Delsarte–Yudin bounds for 54 pure states on ℂP² with the Riesz repulsion 1/r²

N = 54 pure states of a system with 3 levels act as classical particles. Unit vectors x and y have the distance r = √(1 − |⟨x,y⟩|²). The energy E sums 1/r² over all 1431 pairs, and E₀ is its minimum.

Bounds are rounded outwards (lower ones down, upper ones up) after allowing for numerical error, which can move even a round value. Gaps come from the printed bounds, and shares of the gap are rounded so that they add up.

With t = |⟨x,y⟩|², a pair has f(t) = 1/(1 − t). The zonal polynomials of ℂP² are P₁ = (3t − 1)/2, P₂ = (10t² − 8t + 1)/3, P₃ = (35t³ − 45t² + 15t − 1)/4, P₄ = (126t⁴ − 224t³ + 126t² − 24t + 1)/5, P₅ = (462t⁵ − 1050t⁴ + 840t³ − 280t² + 35t − 1)/6, … By the addition theorem, each structure factor S_k = 1 + (1/27) Σ_pairs P_k(t) is a sum of squares. For h = Σ c_k P_k,
E = 1458 c₀ − 27 h(1) + Σ_pairs (f − h) + 27 Σ_(k≥1) c_k S_k,
so E₀ ≥ 1458 c₀ − 27 h(1) if h ≤ f and c₁, c₂, … ≥ 0.

Where should h touch f? The uniform moments are ⟨t^j⟩ = 1/3, 1/6, 1/10, 1/15, 1/21, … If S₁ to S_m vanished, a particle's 53 partners would have Σ t^j = 54⟨t^j⟩ − 1 = 17, 8, 22/5, 13/5, 11/7, … up to j = m. Rule m, the Gauss or Radau quadrature for these sums, puts w partners at each root t of a polynomial. As f's derivatives are nonnegative, its Hermite interpolant there is an h ≤ f. Each has c_k ≥ 0, and proves E₀ ≥ 27 Σ w f. The last column is the rule's own 1 + Σ w P_(m+1)(t), which no real configuration can make negative. All entries are calculated from the unrounded t and w.
m | polynomial | t (w) | f(t) | lower bound | S_(m+1)
1 | 53t − 17 | 0.321 (53) | 1.472 | 2106 | −8.5
2 | t(17t − 8) | 0 (16.88), 8/17 (36.13) | 1.000, 1.889 | 2297 | −5.6
3 | 25t² − 18t + 2 | 0.137 (31.17), 0.583 (21.83) | 1.159, 2.396 | 2387.9 | −1.8
4 | t(30t² − 25t + 4) | 0 (6.75), 0.216 (28.78), 0.617 (17.47) | 1.000, 1.275, 2.613 | 2405.99 | 0.66
At m = 5, 105t³ − 75t² + 5t + 1 has a root outside (0, 1). Rule 4 has S₆ = 4.3, S₇ = −1.3, S₈ = 0.89, S₉ = 1.1, S₁₀ = 1.5.

For an explicit h of degree 4, round the nodes to 0, 0.2, 0.2, 0.6, 0.6 (doubled where h is tangent). Calculated unrounded and shown to 5 decimals, f's divided differences are
order 0: 1, 1.25, 1.25, 2.5, 2.5
order 1: 1.25, 1.5625, 3.125, 6.25
order 2: 1.5625, 3.90625, 7.8125
order 3: 3.90625, 9.76563
order 4: 9.76563
h = 1 + 1.25t + 1.5625t(t − 0.2) + 3.90625t(t − 0.2)² + 9.76563t(t − 0.2)²(t − 0.6)
= 1 + 0.85938t + 2.73438t² − 5.85938t³ + 9.76563t⁴
= 1.80729 + 2.66369 P₁ + 2.32701 P₂ + 1.31448 P₃ + 0.38752 P₄.
Here f − h = t(t − 0.2)²(t − 0.6)² f⁽⁵⁾(ξ)/120 ≥ 0, h(1) = 8.5 and E₀ ≥ 2405.5.

Rule 4 violates S₇ ≥ 0. Linear programs go further, with h ≤ f proved in interval arithmetic.
degree | k > 4 held at S_k ≈ 0 | nearest shells t (w) with w ≥ 0.01, uncertified | lower bound | next S_k ≤ −0.002 (k ≤ 18) | seconds
7 | 7 | 0.025 (9.32), 0.233 (26.69), 0.621 (16.99) | 2407.04 | S₈ = −0.42 | 0.04
8 | 7, 8 | 0.08 (7.79), 0.246 (24.19), 0.622 (16.77) | 2407.40 | – | 0.06

The best of 1000 numerical descents has, numerically, 12 kinds of site, with t from 0 to 0.699. Its verified energy gives 2407.40 ≤ E₀ ≤ 2412.04. Random positions average 2862.0, so the correlation energy (the amount that the upper bound saves) is 450.0. Relative to the correlation energy, the gap is 68% at degree 1, 26% at 2, 5.4% at 3, 1.3% at 4, 1.1% at 7 and 1.0% at 8.

Of the remaining gap of 4.64, Σ (f − h) supplies 59.4% (all shares are uncertified, and from unrounded values). Here the trial's pairs are assigned to the relaxed optimum's nearest shell in t:
r | partners, relaxed | partners, trial | share of gap
0.615 | 16.8 | 17.04 | 49.8%
0.869 | 24.2 | 20.81 | 8.6%
0.959 | 7.79 | 10.59 | 0.7%
1.000 | 4.25 | 4.56 | 0.3%
The S_k supply 40.6%. Forbidding P_k at degree 8 adds the last column to the relative gap. A 0 means zero within the solvers' tolerance.
k | c_k | relaxed S_k | trial S_k | share of gap | loss
1 | 2.70 | 0 | 8.1×10⁻⁵ | 0.1% | 184%
2 | 2.40 | 0 | 0.00097 | 1.4% | 57%
3 | 1.39 | 0 | 0.0015 | 1.3% | 23%
4 | 0.435 | 0 | 0.043 | 11.0% | 3.4%
5 | 0 | 0.97 | 1.4 | 0% | 0
6 | 0 | 3.3 | 2.4 | 0% | 0
7 | 0.0654 | 0 | 0.38 | 14.6% | 0.31%
8 | 0.0365 | 0 | 0.57 | 12.2% | 0.079%

No slack term can exceed the gap, so a ground state has every r ≥ 0.29 (by interval bounds on the last f − h; the trial's least is 0.549) and S₁ ≤ 4.64/(27c₁) ≤ 0.064.